H₂⁺ at a bond length of 4 in a spheroidal cavity, lowest σu state: a two-sided bound from Temple's inequality, and the terms that raise the lower bound

An electron moves around two fixed nuclei on the z axis: A, of charge 1, at z = −2, and B, of charge 1, at z = 2. Its distances are a from A and b from B. A hard wall confines it to a + b ≤ 12. E is the lowest level with angular momentum 0 about the z axis that is odd in z. In atomic units, without the constant Coulomb energy between A and B,
  H = −∇²/2 + V, with V = −1/a − 1/b.
The task is to bound E from both sides, without a basis set. Proved bounds are rounded outwards at each step, starting from unrounded values. The window and the final percentages come from the printed energies, and a number after “at most” is rounded up.

Use the prolate spheroidal coordinates λ = (a + b)/4 and μ = (a − b)/4, and let p = λ² − μ², so that 1 ≤ λ ≤ 3, −1 ≤ μ ≤ 1 and V = −λ/p. The lowest state is unique and has no nodes beyond those that its symmetry forces, so it is χ times a function of λ and μ that is even in μ, where χ = z. As ∇²χ = 0, ∇²(χf) = χΔf, where Δf = ∇²f + 2∇χ·∇f/χ. Then
  |∇λ|² = (λ² − 1)/(4p), |∇μ|² = (1 − μ²)/(4p), ∇λ·∇μ = 0, Δλ = λ/p − 1/(2λp), Δμ = 1/(2μp) − μ/p.

Let E₁ be the next level among states of this form, or the start of their continuum if there is none. On these states (H − E)(H − E₁) ≥ 0, as no level lies between. For a trial state with mean ⟨H⟩ < E₁ and variance σ² = ⟨H²⟩ − ⟨H⟩², that gives
  ⟨H⟩ − σ²/(E₁ − ⟨H⟩) ≤ E ≤ ⟨H⟩ (Temple's inequality).
E₁ may be replaced by a proved lower bound that is still above ⟨H⟩, but not by a variational estimate, which is too high. So first bound E₁ from below.

Share the kinetic energy between K = −κ∇²/2 − 1/a − 1/b and L = −η²∇²/2, with κ + η² = 1.
Take K first, without the wall. In every state of this symmetry ⟨1/a⟩ = ⟨1/b⟩, so both nuclei may be put at A. Dropping the condition on parity can then only lower each level. The result is hydrogen-like, with levels −2/(κn²), and among all states with this angular momentum about the axis there is one with n = 1 below those with n = 2. So its two lowest levels are at least K₀ = −2/κ and K₁ = −1/(2κ).
Now take L. The spheroid lies inside a sphere of radius 6, which has lower levels. The kinetic energy's levels are η²j²/72, where for the two lowest of this symmetry j is the first zero of the Bessel function of order 3/2 (j² > 20.19) or 7/2 (j² > 48.83). So its two lowest levels are at least L₀ = 0.2804η² and L₁ = 0.6781η².
By Weyl's inequality, E₁ is at least K₁ + L₀ and at least K₀ + L₁. Scan η from 0 to 0.95 in steps of 0.05. Some of the results, including the best, are:
  η | K₁ + L₀ | K₀ + L₁
  0 | −0.500 | −2.000
  0.3 | −0.525 | −2.137
  0.6 | −0.681 | −2.881
  0.9 | −2.405 | −9.978
The best is η = 0, which proves E₁ ≥ −0.500.

So use E₁ ≥ −0.5. Now take ψ = χwP exp(−S), where w = 3 − λ vanishes on the wall. For any function g,
  H(χg exp(−S)) = χ(Wg + ∇S·∇g − Δg/2) exp(−S), with W = V + ΔS/2 − |∇S|²/2.
The variance is the mean square of Hψ/ψ − ⟨H⟩, the deviation of the local energy. Each round shows how much of it lies in a few regions, but chooses its term by scanning a fixed list of 13 terms for P and 3 for S, with S limited to three terms in all. A constant in a denominator is tried at two values, and the better is used. Terms are ranked by the lower bound that they give. The best term, one of the next four, the one with the lowest ⟨H⟩ and a few drawn at random are shortlisted and optimized more thoroughly, and the best of them is kept. A large variational calculation, which is no part of the proof, is done first to set the regions and the constants, to measure gains and to judge when to stop.
The tables below are only computed. Those of the shortlists use unrounded values, and leave out near-ties with the best. For each state that is kept, P is optimized again after S is rounded, and ⟨H⟩ and σ² are enclosed by quadrature with rigorous error bounds.

Start with S = 2.5λ and P = 1.
Then ⟨H⟩ ≈ −0.6538 and σ² ≤ 0.0736. Temple's correction is at most 0.0736/0.153 ≤ 0.482, which proves −1.136 ≤ E ≤ −0.653.

Round 1. Of four regions, which may overlap, those with the most variance are:
  region | probability | share of σ² | mean deviation there
  min(a, b) < 0.46 | 7% | 53% | −0.48
  λ < 1.05 | 10% | 44% | 0.05
  μ² < 0.2 | 14% | 13% | 0.23
With all the parameters optimized again for each shortlisted term:
  term | its coefficient | ⟨H⟩ | σ² | lower bound
  μ²/λ in P | 0.86 | −0.68844 | 0.00469 | −0.7133
  μ⁴ in P | 0.40 | −0.68268 | 0.0134 | −0.7558
  μ² in S | −0.53 | −0.68547 | 0.00653 | −0.7207
  λ² in S | −0.59 | −0.66463 | 0.0577 | −1.015
Keep μ²/λ in P. Rounded, S = 2.04λ and P = 1 + 0.9μ²/λ.
Then ⟨H⟩ ≈ −0.68840 and σ² ≤ 0.00477. Temple's correction is at most 0.00477/0.188 ≤ 0.0254, which proves −0.7138 ≤ E ≤ −0.6883.

Round 2. Of four regions, which may overlap, those with the most variance are:
  region | probability | share of σ² | mean deviation there
  λ < 1.05 | 8% | 15% | −0.043
  λ > 1.92 | 5% | 50% | −0.15
  μ² < 0.2 | 8% | 18% | −0.04
With all the parameters optimized again for each shortlisted term:
  term | its coefficient | ⟨H⟩ | σ² | lower bound
  λμ⁴ in P | 0.12 | −0.68860 | 0.00366 | −0.7080
  λ² in S | −0.26 | −0.69117 | 0.00201 | −0.7017
  λμ² in P | 0.10 | −0.68842 | 0.00452 | −0.7124
  1/λ² in P | 1.0 | −0.69141 | 0.00216 | −0.7027
Keep λ² in S, although 1/λ² in P gives a lower ⟨H⟩. Rounded, S = 2.7λ − 0.28λ² and P = 1 + 0.8μ²/λ.
Then ⟨H⟩ ≈ −0.69099 and σ² ≤ 0.00210. Temple's correction is at most 0.00210/0.190 ≤ 0.0111, which proves −0.7021 ≤ E ≤ −0.6909.

Round 3. Of four regions, which may overlap, those with the most variance are:
  region | probability | share of σ² | mean deviation there
  min(a, b) < 0.46 | 8% | 18% | −0.023
  λ < 1.05 | 7% | 17% | −0.012
  μ² < 0.2 | 9% | 22% | −0.004
With all the parameters optimized again for each shortlisted term:
  term | its coefficient | ⟨H⟩ | σ² | lower bound
  λ³ in P | no gain (meaning under about 1% of what is left to gain)
  λ² in P | −0.046 | −0.691402 | 0.00183 | −0.70095
  μ² in S | −0.53 | −0.692107 | 1.94×10⁻⁴ | −0.69312
  λμ⁴ in P | 0.15 | −0.691921 | 4.81×10⁻⁴ | −0.69443
  1/λ² in P | 0.21 | −0.691374 | 0.00190 | −0.70130
Keep μ² in S. Rounded, S = 3.25λ − 0.387λ² − 0.53μ² and P = 1 − 0.01μ²/λ.
Then ⟨H⟩ ≈ −0.692109 and σ² ≤ 1.94×10⁻⁴. Temple's correction is at most 1.94×10⁻⁴/0.192 ≤ 0.00102, which proves −0.69313 ≤ E ≤ −0.69210.

Round 4. Of four regions, which may overlap, those with the most variance are:
  region | probability | share of σ² | mean deviation there
  min(a, b) < 0.46 | 8% | 24% | −0.002
  λ < 1.05 | 8% | 23% | −0.006
  λ > 1.92 | 8% | 28% | 0.015
With all the parameters optimized again for each shortlisted term:
  term | its coefficient | ⟨H⟩ | σ² | lower bound
  μ⁶ in P | −0.017 | −0.692140 | 9.80×10⁻⁵ | −0.69265
  μ² in P | 0.31 | −0.692144 | 8.57×10⁻⁵ | −0.69259
  λμ² in P | 0.14 | −0.692129 | 1.13×10⁻⁴ | −0.69272
  λ²μ² in P | 0.043 | −0.692102 | 1.87×10⁻⁴ | −0.69308
Keep μ² in P. Rounded, S = 3.23λ − 0.383λ² − 0.26μ² and P = 1 + 0.02μ²/λ + 0.31μ².
Then ⟨H⟩ ≈ −0.6921443 and σ² ≤ 8.74×10⁻⁵. Temple's correction is at most 8.74×10⁻⁵/0.192 ≤ 4.56×10⁻⁴, which proves −0.692601 ≤ E ≤ −0.692144.
In one more round, the best term closes less than a fifth of the gap from the last table's best bound to the large calculation's E, so stop here.

The window is 4.6×10⁻⁴ wide. The large variational calculation gives E ≈ −0.692171 and E₁ ≤ 0.01 (computed). So 94% of the window lies below E, and a better bound on E₁ could cut Temple's correction by at most 73%.